6 repelling beads joined by 10 springs

Classical beads a to f move in three dimensions. Each of the springs ab, ad, bc, bd, be, cd, ce, cf, de, ef has the energy r²/2, and each of the 15 pairs of beads adds 1/r, r being their distance. Springs can cross. Enclose the lowest energy E₀.

Bounds are rounded outwards (lower ones down, upper ones up), the best c down, and energies in other dimensions up. Gaps come from the printed bounds.

For any w > 0, 1/r ≥ m(w) − wr²/2 with m = (3/2)w^(1/3), and equality at w = 1/r³. Giving each pair a weight w leaves Σ m(w) plus a quadratic form in the positions, with the matrix Ω = L − L(w), where L is the springs' graph Laplacian and L(w) that of the weights. So Ω ⪰ 0 proves E₀ ≥ Σ m(w).

Equal weights. The degrees are 2, 4, 4, 4, 4, 2, and det(λ − L) = λ(λ − 3)(λ − 5)²(λ² − 7λ + 8). Its lowest nonzero root, 1.4384, must cover the eigenvalue 6w of L(w), so w = 0.2397 (rounded down) and E₀ ≥ 13.97.

Paths. There are 10, 4, 1 pairs at graph distances D = 1, 2, 3. Try w = c/D³. By Cauchy–Schwarz a pair's r² is at most D times the sum of r² along a shortest path, so it loads each spring there by c/D², shared equally among such paths. The loads, divided by c, are
ab ad cf ef: 1 + 1/4 + (1/2)/9 = 1.3056
bc be cd de: 1 + 1/4 + (1/4)/9 = 1.2778
bd ce: 1
Loads up to 1 keep Ω ⪰ 0, so c ≈ 0.766. The unrounded c gives m ≈ 1.3724, 0.6862, 0.4575 and E₀ ≥ 16.92. Testing Ω directly allows c = 0.7737, for 16.98.

Free weights. E is convex in the Gram matrix of the beads, so its minimum in 5 dimensions is easy to find, and its unrounded distances give the best w, here rounded down.
pairs | D | r | w | m
ab ad cf ef | 1 | 1.121 | 0.708 | 1.3369
bc be cd de | 1 | 1.122 | 0.707 | 1.3363
bd ce | 1 | 0.899 | 1.37 | 1.6660
ac ae bf df | 2 | 2.004 | 0.124 | 0.7480
af | 3 | 2.980 | 0.0377 | 0.5030
Ω has the diagonal 0.298, 0.384, 0.384, 0.384, 0.384, 0.298, and exact elimination finds only the positive pivots 0.298, 0.1, 0.03, 0.008, 0.007. So E₀ ≥ 17.519. Weights of 14 digits (<0.01 s) give 17.530423, and with the best of 150 descents in 3D,
17.530423 ≤ E₀ ≤ 17.530424.

Relative to the upper bound, the gap is 20% with equal weights, 3.5% with paths, 3.1% with the best c and under 0.0001% with free weights. The relaxed optimum spans 3 dimensions (numerically), with Σx² = 5.30, 0.404, 0.404 along its principal axes. The best energies found in 1D (19.3804) and in 2D (17.6497) obey the same bound.